Model of an ion on its first red and second blue sidebands: lowest level of a sector

A doublet (σz = ±1, σ₊ = σ₋† = |↑⟩⟨↓|) couples to an untruncated oscillator a. In units of a's quantum,
H = a†a + 1.5σz + 0.2(aσ₊ + a†σ₋) + 0.2(a†²σ₊ + a²σ₋).
Enclose the lowest energy E among the states that H connects to |0,↑⟩ (no quanta).

Bounds are rounded outwards (lower ones down, upper ones up). Gaps, misses and percentage errors come from the printed numbers.

a²σ₋ annihilates |0,↑⟩, and a†σ₋ and a†²σ₊ alternately generate |0,↑⟩, |1,↓⟩, |3,↑⟩, |4,↓⟩, |6,↑⟩, …. In this chain d(n) = ⟨n|H|n⟩ and β(n) = ⟨n−1|H|n⟩², counting sites from 0.
|3j,↑⟩: d(2j) = 3j + 1.5, β(2j) = 0.04(3j)(3j−1).
|3j+1,↓⟩: d(2j+1) = (3j+1) − 1.5 = 3j − 0.5, β(2j+1) = 0.04(3j+1).
Thus d = 1.5, −0.5, 4.5, 2.5, 7.5, 5.5, 10.5, 8.5, … and β = 0, 0.04, 0.24, 0.16, 1.2, 0.28, 2.88, 0.4, ….

For any weight q > 0, a link can lower the energy by at most qψ(n)² + (β/q)ψ(n−1)², by a completed square. So H ≥ diag R, with R(n) = d(n) − q(n) − β(n+1)/q(n+1) and q(0) = 0. The weights q(2j) = 3j and q(2j+1) = 0.02(3j+1) give
R(2j) = 3j + 1.5 − 3j − 2 = −0.5,
R(2j+1) = 3j − 0.5 − 0.02(3j+1) − 0.04(3j+2) = 2.82j − 0.6.
So R = −0.5, −0.6, −0.5, 2.22, −0.5, … and E ≥ R(1) = −0.6.

Now keep sites 0 to 3 exact. For the tail, q(2j) = 0.64(3j) and q(2j+1) = 0.64(3j+1) give
R(2j) = 3j + 1.5 − 0.64(3j) − 0.0625 = 1.08j + 1.4375,
R(2j+1) = 3j − 0.5 − 0.64(3j+1) − 0.0625(3j+2) = 0.8925j − 1.265.
Beyond site 3, R(n) ≥ R(5) = 0.52 ≥ x = −0.5674, so there the pivots of H − x, eliminated inwards by p(n) = d(n) − x − β(n+1)/p(n+1), are at least q(n). From q(4) = 3.84, rounding down:
p(3): 3.0674 − 1.2/3.84 → 2.7549
p(2): 5.0674 − 0.16/2.7549 → 5.0093
p(1): 0.0674 − 0.24/5.0093 → 0.0194
p(0): 2.0674 − 0.04/0.0194 → 0.0055
All are positive, so E ≥ −0.5674. The state ψ = (10, −100, 10, −1) has Σψ² = 10201 and Σdψ² = 150 − 5000 + 450 + 2.5 = −4397.5, and the links subtract 2(1000√0.04 + 1000√0.24 + 10√0.16) ≥ 1387.7, so ⟨H⟩ ≤ (−4397.5 − 1387.7)/10201 ≤ −0.5671.

The coupling lowers the level by S = d(1) − E ≈ 0.0672. Each row is a separate certificate, whose pivots keep more digits than the worked ones.
last site kept | lower (pivots) | upper (chain cut there) | gap/S | time
1 | −0.65 | −0.51 | 2.1 | 4 ms
2 | −0.56731 | −0.56672 | 0.0088 | 3 ms
3 | −0.567262 | −0.567205 | 8.5e-4 | 5 ms
4 | −0.56723095 | −0.56723073 | 3.3e-6 | 3 ms
5 | −0.567230903 | −0.567230889 | 2.1e-7 | 3 ms

The bound −0.6 misses by 49% of S, of which 7.2% is ⟨R⟩ − R(1) and 92.8% the dropped squares. Uncertified, ⟨a†a⟩ ≈ 1.01 and ⟨σz⟩ ≈ −0.963.

Second-order perturbation theory about site 1 gives −0.5 − 0.04/2 − 0.24/5 ≈ −0.56800, which is too low by 1.1% of S.

With the couplings scaled by λ, new round weights, and the miss and S taken from each row's upper bound:
λ | bound from the least R | E | its miss/S
0.25 | −0.50625 | [−0.50425, −0.50424] | 47%
0.5 | −0.52500 | [−0.51695, −0.51694] | 48%
1.5 | −0.7300 | [−0.6495, −0.6494] | 54%
2 | −0.900 | [−0.762, −0.761] | 53%
3 | −1.370 | [−1.078, −1.077] | 51%